A particle in a polyomino of 22 squares

· · · A · · ·
· B C D · · ·
· E F G H I J
· · K L M N ·
O P Q R S · ·
· T U V · · ·

A to V are unit squares. Bound the lowest eigenvalue λ of the continuum −∇² in the lettered region, with ψ = 0 on its walls. Where is the coarse lower bound's slack?

Bounds are rounded outwards (lower ones down, upper ones up). Gaps come from the printed bounds.

Enlarging the region lowers λ, so the enclosing 7×6 box gives λ ≥ π²(1/49 + 1/36) ≥ 0.4755. Rounding it into a disc of the same area 22 also lowers it (Faber–Krahn), so λ ≥ 2.4048²π/22 ≥ 0.8258. Along a wall-to-wall chord of length ℓ, the kinetic energy is at least π²/ℓ² per unit probability. Summed over the axis-parallel chords through a point, 1/ℓ² is 1/36 + 1/36 = 1/18 in G; 1/36 + 1/25 = 61/900 in F and R; 1/25 + 1/25 = 2/25 in Q; 1/36 + 1/16 = 13/144 in L; 1/25 + 1/16 = 41/400 in K; 1/36 + 1/9 = 5/36 in D, H and V; and no less in A, B, C, E, I, J, M, N, O, P, S, T and U. So λ ≥ π²/18 ≥ 0.5483.

The inscribed 3×3 rectangle FGHKLMQRS gives λ ≤ 2π²/9 ≤ 2.194. A better trial state mixes the normalized ground states of four rectangles, each extended by zero: u₁ on FGHKLMQRS (3×3, level 2.194), u₂ on CDFGKLQRUV (2×5, level 2.863), u₃ on BCDEFG (3×2, level 3.565) and u₄ on PQRTUV (3×2, level 3.565). Where they overlap, (∫uᵢuⱼ, ∫∇uᵢ·∇uⱼ) is (0.733, 1.10) for u₁u₂; (0.113, −0.384) for u₁u₃ and u₁u₄; (0.369, 0.551) for u₂u₃ and u₂u₄. These are rounded to the safe side, and ψ = 10u₁ + 2u₂ + 3u₃ + 3u₄ has ∫ψ² ≥ 173.736 and ∫|∇ψ|² ≤ 306.166, so λ ≤ 1.763.

Hersch's method gives each shared edge its own number p, and adds p∫ψ² over that edge to the energy on one side and −p∫ψ² on the other, which changes nothing in total. Each square then separates into intervals with these Robin coefficients at their ends (∞ at walls), and λ is at least the lowest square's level. The table gives each interval's two coefficients and its ground state, with rounded constants and coordinates measured within the square, and adds up the exact levels, each rounded down.

square | x ends: ground state | y ends: ground state | level ≥
A | (∞, ∞): sin(πx) | (−2.93, ∞): sinh(2.91(1−y)) | 9.869 − 8.485 = 1.384
B | (∞, −0.85): sin(0.661x) | (−0.67, ∞): sin(0.963(1−y)) | 0.436 + 0.927 = 1.363
C | (0.85, −0.22): cos(0.604x − 0.95) | (−0.65, ∞): sin(0.990(1−y)) | 0.364 + 0.979 = 1.343
D | (0.22, ∞): sin(1.70(1−x)) | (−1.33, 2.93): sinh(1.24(1−y) + 0.45) | 2.888 − 1.547 = 1.341
E | (∞, −1.67): sinh(1.52x) | (∞, 0.67): sin(1.91y) | −2.300 + 3.642 = 1.342
F | (1.67, −0.27): sin(0.799x + 0.45) | (0.15, 0.65): cos(0.837y − 0.18) | 0.637 + 0.701 = 1.338
G | (0.27, 0.69): cos(0.925x − 0.28) | (−0.29, 1.33): sin(0.694(1−y) + 0.48) | 0.855 + 0.481 = 1.336
H | (−0.69, 0.92): sinh(0.614(1−x) + 0.81) | (−0.35, ∞): sin(1.31(1−y)) | −0.377 + 1.715 = 1.338
I | (−0.92, 2.93): sinh(0.644(1−x) + 0.22) | (−0.33, ∞): sin(1.33(1−y)) | −0.415 + 1.761 = 1.346
J | (−2.93, ∞): sinh(2.91(1−x)) | (∞, ∞): sin(πy) | −8.485 + 9.869 = 1.384
K | (∞, −0.39): sin(1.27x) | (−0.12, −0.15): cosh(0.526y − 0.23) | 1.622 − 0.277 = 1.345
L | (0.39, 0.4): cos(0.861x − 0.43) | (0.34, 0.29): cos(0.773y − 0.41) | 0.740 + 0.597 = 1.337
M | (−0.4, 1.52): sin(0.608(1−x) + 0.38) | (0.74, 0.35): cos(0.985y − 0.64) | 0.370 + 0.971 = 1.341
N | (−1.52, ∞): sinh(1.32(1−x)) | (∞, 0.33): sin(1.76y) | −1.732 + 3.085 = 1.353
O | (∞, −2.93): sinh(2.91x) | (∞, ∞): sin(πy) | −8.485 + 9.869 = 1.384
P | (2.93, −1.6): sinh(1.56x + 0.59) | (0.76, ∞): sin(1.94(1−y)) | −2.425 + 3.777 = 1.352
Q | (1.6, −0.26): sin(0.794x + 0.46) | (0.71, 0.12): cos(0.842y − 0.70) | 0.630 + 0.709 = 1.339
R | (0.26, 0.79): cos(0.956x − 0.27) | (1.39, −0.34): sin(0.652y + 0.44) | 0.914 + 0.424 = 1.338
S | (−0.79, ∞): sin(0.777(1−x)) | (∞, −0.74): sin(0.861y) | 0.604 + 0.740 = 1.344
T | (∞, −0.77): sin(0.812x) | (∞, −0.76): sin(0.828y) | 0.659 + 0.686 = 1.345
U | (0.77, −0.07): cos(0.721x − 0.82) | (∞, −0.71): sin(0.906y) | 0.520 + 0.821 = 1.341
V | (0.07, ∞): sin(1.61(1−x)) | (∞, −1.39): sinh(1.12y) | 2.605 − 1.266 = 1.339

Hence λ ≥ 1.336, set by G. Subdividing tightens this. Each row below uses the optimal p on its grid for the lower bound, and Rayleigh–Ritz with piecewise biquadratic functions for the upper one. Graded parts grow as 1:3:5:… from both ends.

parts per side | numbers p | functions | lower | upper | gap/upper | time
1 | 30 | 61 | 1.340 | 1.502 | 11% | 9 ms
2 equal | 148 | 297 | 1.405 | 1.487 | 5.5% | 20 ms
4 equal | 648 | 1297 | 1.442 | 1.480 | 2.6% | 80 ms
8 equal | 2704 | 5409 | 1.461 | 1.478 | 1.2% | 0.3 s
8 graded | 2704 | 5409 | 1.4673 | 1.4763 | 0.61% | 0.3 s
16 graded | 11040 | 22081 | 1.4734 | 1.4760 | 0.18% | 1.8 s

The certificate's 1.336 closes 78% of the gap between Faber–Krahn's 0.8258 and the upper bound 1.4760.

With undivided squares, the best p makes all 22 levels equal, and their Lagrange multipliers act as probabilities. On the best trial state the 22 inequalities have a total slack of 1.4760 − 1.340 ≈ 0.14. The shares, uncertified, are:

square | multiplier | trial probability | slack
L | 21.8% | 23.6% | 0.7%
G | 12.7% | 13.2% | 18.3%
R | 11.8% | 11.8% | 15.2%
M | 11.1% | 10.7% | 12.3%
K | 8.2% | 8.8% | 3.5%
F | 8.0% | 7.8% | 14.8%
Q | 7.6% | 7.2% | 14.6%
H | 4.7% | 4.8% | 2.3%
S | 2.9% | 2.8% | 4.3%
C | 2.1% | 1.9% | 0.4%
U | 1.9% | 1.7% | 0.3%
D | 1.7% | 1.5% | 3.6%
V | 1.3% | 1.2% | 2.1%
N | 1.0% | 0.8% | 1.9%
I | 0.8% | 0.6% | 1.0%
P | 0.8% | 0.5% | 2.1%
E | 0.7% | 0.5% | 2.0%
the other five together | 0.9% | 0.6% | 0.6%